Relaxation rate of a kinetically constrained spin chain

In equilibrium the sites of an infinite chain independently hold 0 or 1, with probabilities 2/5 and 3/5. Site i is redrawn at rate 1 in the surroundings ·00 and at rate 3 in the surroundings ·10, ·11 (the dot is site i), and is frozen otherwise. Bound the generator's gap Δ.

All bounds are rounded outwards (lower ones down, upper ones up). The percentage width comes from the printed bounds, as does the percentage after “at least”, which is rounded down.

Minus the generator is H = Σhᵢ, where hᵢ = g(1 − average over site i), and the rate g depends on the context, which is written with a dot for that site. A site with 11 on its right is always mobile, so that string can spread to free any site, and only constants are invariant.

On 2 free sites (in parentheses) between fixed ones, the nonzero blocks of H are
(00,01,10,11)00: [[6,−3,−3,0], [−2,11,0,−9], [−2,0,5,−3], [0,−6,−2,8]]/5, characteristic polynomial x(x − 1)(5x² − 25x + 26), eigenvalues 0, 1, (25 − √105)/10, (25 + √105)/10
(00,10)01: [[3,−3], [−2,2]]/5, eigenvalues 0, 1
(00,01,10,11)10 (and 1 more with this spectrum): [[9,−9,0,0], [−6,15,0,−9], [0,0,9,−9], [0,−6,−6,12]]/5, characteristic polynomial x(x − 3)(5x² − 30x + 27), eigenvalues 0, (15 − 3√10)/5, 3, (15 + 3√10)/5
(01,11)01: [[9,−9], [−6,6]]/5, eigenvalues 0, 3

On 3 free sites, the slowest blocks of H are
(000,001,010,011,100,101,110,111)00: [[9,−3,−3,0,−3,0,0,0], [−2,11,0,−9,0,0,0,0], [−2,0,14,−3,0,0,−9,0], [0,−6,−2,17,0,0,0,−9], [−2,0,0,0,8,−3,−3,0], [0,0,0,0,−2,11,0,−9], [0,0,−6,0,−2,0,11,−3], [0,0,0,−6,0,−6,−2,14]]/5, characteristic polynomial x(x − 1)(5x² − 25x + 26)(125x⁴ − 1625x³ + 7275x² − 13055x + 7784), eigenvalues 0, 1, 1.23, (25 − √105)/10, 2.34, …
(000,010,100,110)01: [[6,−3,−3,0], [−2,11,0,−9], [−2,0,5,−3], [0,−6,−2,8]]/5, characteristic polynomial x(x − 1)(5x² − 25x + 26), eigenvalues 0, 1, (25 − √105)/10, (25 + √105)/10

A short certificate, checked exactly, is M = 0.55{h₁,h₂} + 0.45{h₂,h₃} + {h₁,h₃} + ΣᵢΣ_P aᵢ(P) g(P) Pᵢ ≥ 0, where h = Σg(P) P, with one projector P for each context:
context | g | a₁, a₂, a₃ | g − Σa
·00 | 1 | 0.5, 0.01, 0.02 | 0.47
·10 | 3 | 0.38, 1.5, 0.65 | 0.47
·11 | 3 | 0.74, 1.15, 0.64 | 0.47
The anticommutators have total weight 1 at each distance up to 2, as in H², and farther terms commute and have products ≥ 0. So the translates of M add up to at most H² − 0.47H, and Δ ≥ 0.47.

Upper bounds. A test function Σₓe^(ikx)uₓ gives Δ ≤ f/S, its Dirichlet form over its variance, per site. Below, [w] is 1 where the string w occurs and 0 elsewhere. For u = [00] at k = 0, f sums probability × rate × |change|² over one direction of each move that contributes: 0(1→0)00 24/625 × 2/5 × 4; 0(1→0)1 18/125 × 6/5 × 1; 1(1→0)00 36/625 × 2/5 × 1. S is the Fourier sum of the covariances at all distances, and both come from unrounded values. The best few distinct bounds from each length of string, with k the best multiple of π/2 or π/3 for each u:
u | mean | covariance at distance 0, 1, … | k | S | f | Δ ≤
[0] | 2/5 | 6/25 | 0 | 6/25 | 294/625 | 49/25
[00] | 4/25 | 84/625, 24/625 | 0 | 132/625 | 804/3125 | 67/55
[10] | 6/25 | 114/625, −36/625 | π | 186/625 | 1146/3125 | 191/155
[000] | 8/125 | 936/15625, 336/15625, 96/15625 | 0 | 72/625 | 576/3125 | 8/5
[100] | 12/125 | 0.0868, −144/15625, −144/15625 | π/2 | 1644/15625 | 3012/15625 | 251/137
[0000] | 16/625 | 0.0249, 0.00958, 0.00344, 0.000983 | 0 | 20688/390625 | 42288/390625 | 881/431
[00000] | 32/3125 | 0.0101, 0.00399, 0.00153, 0.000551, … | 0 | 0.02260 | 0.05743 | 2.55
[000001] | 96/15625 | 0.00611, −0.0000377, −0.0000377, −0.0000377, … | 0 | 0.005729 | 0.01735 | 3.03
Optimizing u on 2, 3, 7, 9 sites (2, 4, 64, 256 parameters, 0.5 s) gives Δ ≤ 1.217, 1.178, 1.16699, 1.16699.

Lower bounds. Let εₘ be the least nonzero level of m consecutive terms with the worst fixed boundary. Terms more than 2 apart commute, so their products are ≥ 0, and ‖h‖ ≤ 3. Squaring the block and adding its translates, as Knabe did, then gives Δ ≥ (mεₘ − 2² × 3)/(m − 2), which no length below makes positive. More flexibly, a semidefinite program makes Σᵢⱼhᵢhⱼ/(m − |i − j|) − γΣhᵢ/m + Y⊗1 − 1⊗Y ≥ 0 on the block, where Y acts on the excited states of m − 1 terms, within each class of strings that they connect. Over all translates Y cancels and only distant products are missing, so H² ≥ γH and Δ ≥ γ.
m | largest matrix | εₘ ≥ | that boundary | unknowns in Y | γ | seconds
3 | 8 | 1 | …00 | 20 | 1.01 | 0.03
4 | 16 | 1 | …00 | 96 | 1.1625 | 0.05
5 | 32 | 1 | …00 | 416 | 1.16676 | 0.1
6 | 64 | 1 | …00 | 1728 | 1.16697 | 1
7 | 128 | 0.999999 | …00 | – | not run | 0.04
8 | 256 | 0.999999 | …00 | – | not run | 0.2

What mattered at m = 6. Each version of that inequality is limited by a worst block state (uncertified), whose products at distance 0, 1, … add up to about the best γ, in units of its energy. With Y = 0 it has ≈0, ≈0, ≈0, 17, 50, 33% of its energy on successive terms (averaged over degenerate states), whereas Y forces equal shares.
version | % of its energy in the leading contexts | products by distance | γ
Y = 0 | ·11: 67, ·10: 33 | 3.000, −2.277, ≈0, ≈0, ≈0, ≈0 | 0.723
no products beyond distance 2 | ·11: 55, ·00: 29, ·10: 16 | 2.421, −1.370, 0.086 | 1.137
full | ·11: 50, ·00: 32, ·10: 18 | 2.366, −1.297, 0.085, 0.012, 0.001, 0.0001 | 1.16697

So 1.16697 ≤ Δ ≤ 1.16699, a width of 0.0017% of the upper bound. The level ε₈ ≤ 1.000001, with ≈0, ≈0, ≈0, ≈0, ≈0, ≈0, 50, 50% of its energy on successive terms (averaged over its degenerate states), lies at least 14% below Δ: the ends put it inside the bulk gap.